Temple's bound for an excited level of He₂H⁴⁺ as a bent triatomic

Nuclei 1–3, of charges 2, 1, 2, are fixed in the xy plane with R₁₂ = 2, R₂₃ = 2 and an angle of 75° at 2, which the x axis bisects. An electron in ℝ³, at distances r₁, r₂, r₃ from them, has H = −½Δ − 2/r₁ − 1/r₂ − 2/r₃ in atomic units. We enclose the lowest level E that transforms like y under C₂v, about the centroid, from a trial function's mean ⟨H⟩ and variance σ².

Bounds are rounded outwards (lower ones down, upper ones up), and gaps come from the printed numbers. Each basis's ⟨H⟩ and Eckart's numerator are rounded up, and ρ and Eckart's denominator down.

The point group C₂v makes the sites within {1,3} equivalent. The distances, which the sums use unrounded, are
site | to 1 | to 2 | to 3 | others' charge/distance, summed
1 | 0 | 2 | 2.44 | 1.32
2 | 2 | 0 | 2 | 2.00

All trial functions below have E's symmetry. If ρ is at most the next level of that symmetry, then ⟨(H−E)(H−ρ)⟩ ≥ 0, so E ≥ ⟨H⟩ − σ²/(ρ − ⟨H⟩) once ⟨H⟩ < ρ. Birman–Schwinger with N Sturmian shells on each of the 3 sites and a bounded tail certifies these floors under the first three such levels:
N | lowest | second | third | time
2 | −4.49 | −2.04 | −1.97 | 10 ms
4 | −3.50 | −1.52 | −1.36 | 9 ms
6 | −3.32 | −1.44 | −1.29 | 20 ms
8 | −3.27 | −1.43 | −1.27 | 40 ms
12 | −3.24 | −1.42 | −1.26 | 0.2 s
17 | −3.226 | −1.412 | −1.250 | 2.6 s
So take ρ = −1.42.

As a first trial function u, add up
4e^(−0.5rᵢ²) + 10e^(−2.5rᵢ²) + 6e^(−15rᵢ²) for i = 1, and its negative for i = 3.
With T = −½Δ and V = T − H, normalized u has ⟨T⟩ = 2.17, ⟨V⟩ = 5.35, ‖Tu‖² = 14.95, 2⟨Tu,Vu⟩ = 44.78 and ⟨V²⟩ = 43.56. So ⟨H⟩ is in [−3.18, −3.17] and σ² = ‖Hu‖² − ⟨H⟩² ≈ 14.95 − 44.78 + 43.56 − 10.11, from unrounded integrals, is at most 3.63, which gives E ≥ −3.18 − 3.63/1.75 ≥ −5.26.

Now give each site Gaussians with exponents 0.05×2.5ʲ, j = 0–32 for s, 0–16 for p, 0–7 for d and 2–5 for f, and keep their combinations of that symmetry; the interval integrals take 1.6 s. Temple uses the Ritz vector, and Lehmann's bound is Temple's maximized over the basis, which grows in j or in angular momentum, whichever gives the smaller σ². The split is the percentage of σ² within 0.05 of a site, from 0.05 to 0.5, and beyond 0.5 (uncertified).
basis | size | ⟨H⟩ | σ² ≤ | split | Temple | Lehmann | its gap/(−E)
s, j≤4 | 5 | −3.053 | 4.98 | 38/53/9 | −6.11 | −4.14 | 34%
s, j≤7 | 8 | −3.204 | 3.03 | 86/13/1 | −4.91 | −3.93 | 23%
s, j≤11 | 12 | −3.208 | 0.606 | 95/1/4 | −3.55 | −3.47 | 8.1%
s, j≤16 | 17 | −3.2089 | 0.0872 | 70/3/27 | −3.258 | −3.254 | 1.4%
s, j≤21 | 22 | −3.2089 | 0.0327 | 19/9/72 | −3.228 | −3.227 | 0.56%
sp, j≤21 | 73 | −3.21811 | 0.00821 | 74/2/24 | −3.2227 | −3.2226 | 0.14%
sp, j≤26 | 78 | −3.21811 | 0.00276 | 23/5/72 | −3.2197 | −3.2196 | 0.046%
spd, j≤26 | 110 | −3.218443 | 0.000887 | 70/5/25 | −3.21894 | −3.21890 | 0.014%
spd, j≤32 | 116 | −3.218443 | 0.000314 | 16/12/72 | −3.21862 | −3.21859 | 0.0046%
spdf, j≤32 | 140 | −3.2184573 | 0.000109 | 40/12/48 | −3.218518 | −3.218510 | 0.0016%
In the last row Temple's bound is 0.000109/1.80 ≈ 6.1×10⁻⁵ under ⟨H⟩, and beats the Sturmian floor −3.226.

Raising the top exponent from 1192 to 116415 divides σ² by 6.9 and lifts Temple's bound by 0.29, while the unrounded ⟨H⟩ moves by 2×10⁻⁵. In the row s, j≤4, Lehmann's vector cuts Temple's error, measured from −3.2184573, 3.1-fold although only 38% of it is the wanted state; 9% is the last row's second Ritz state, at −1.41.

Leaving out some of the 140 functions moves the two unrounded bounds as follows:
left out | ⟨H⟩ rises by | Lehmann falls by
j>11 | 1.8×10⁻⁵ | 0.11
exponents up to 0.125 | 3.7×10⁻⁷ | 8.5×10⁻⁷
p | 0.0017 | 0.0028
d | 0.00027 | 0.00057
f | 1.4×10⁻⁵ | 7.2×10⁻⁵
those on {1,3} | 0.70 | 0.73
those on {2} | 7.4×10⁻⁵ | 0.00021

With ρ = −2.04 from N = 2, Temple's last gap would be 9.2×10⁻⁵ in place of 6.1×10⁻⁵. Lehmann's method with two levels under ρ = −1.25 gives E ≥ −3.218505. Its floor for the second level of this symmetry, with the second Ritz value, puts that level in [−1.41103, −1.41046], which is [1.80742, 1.80805] above E. By Eckart's inequality, at most (⟨H⟩ − E)/(ρ − E) ≤ 4.8×10⁻⁵/1.79 ≤ 2.7×10⁻⁵ of the last Ritz vector's squared norm lies outside the true state. Altogether −3.218505 ≤ E ≤ −3.2184573.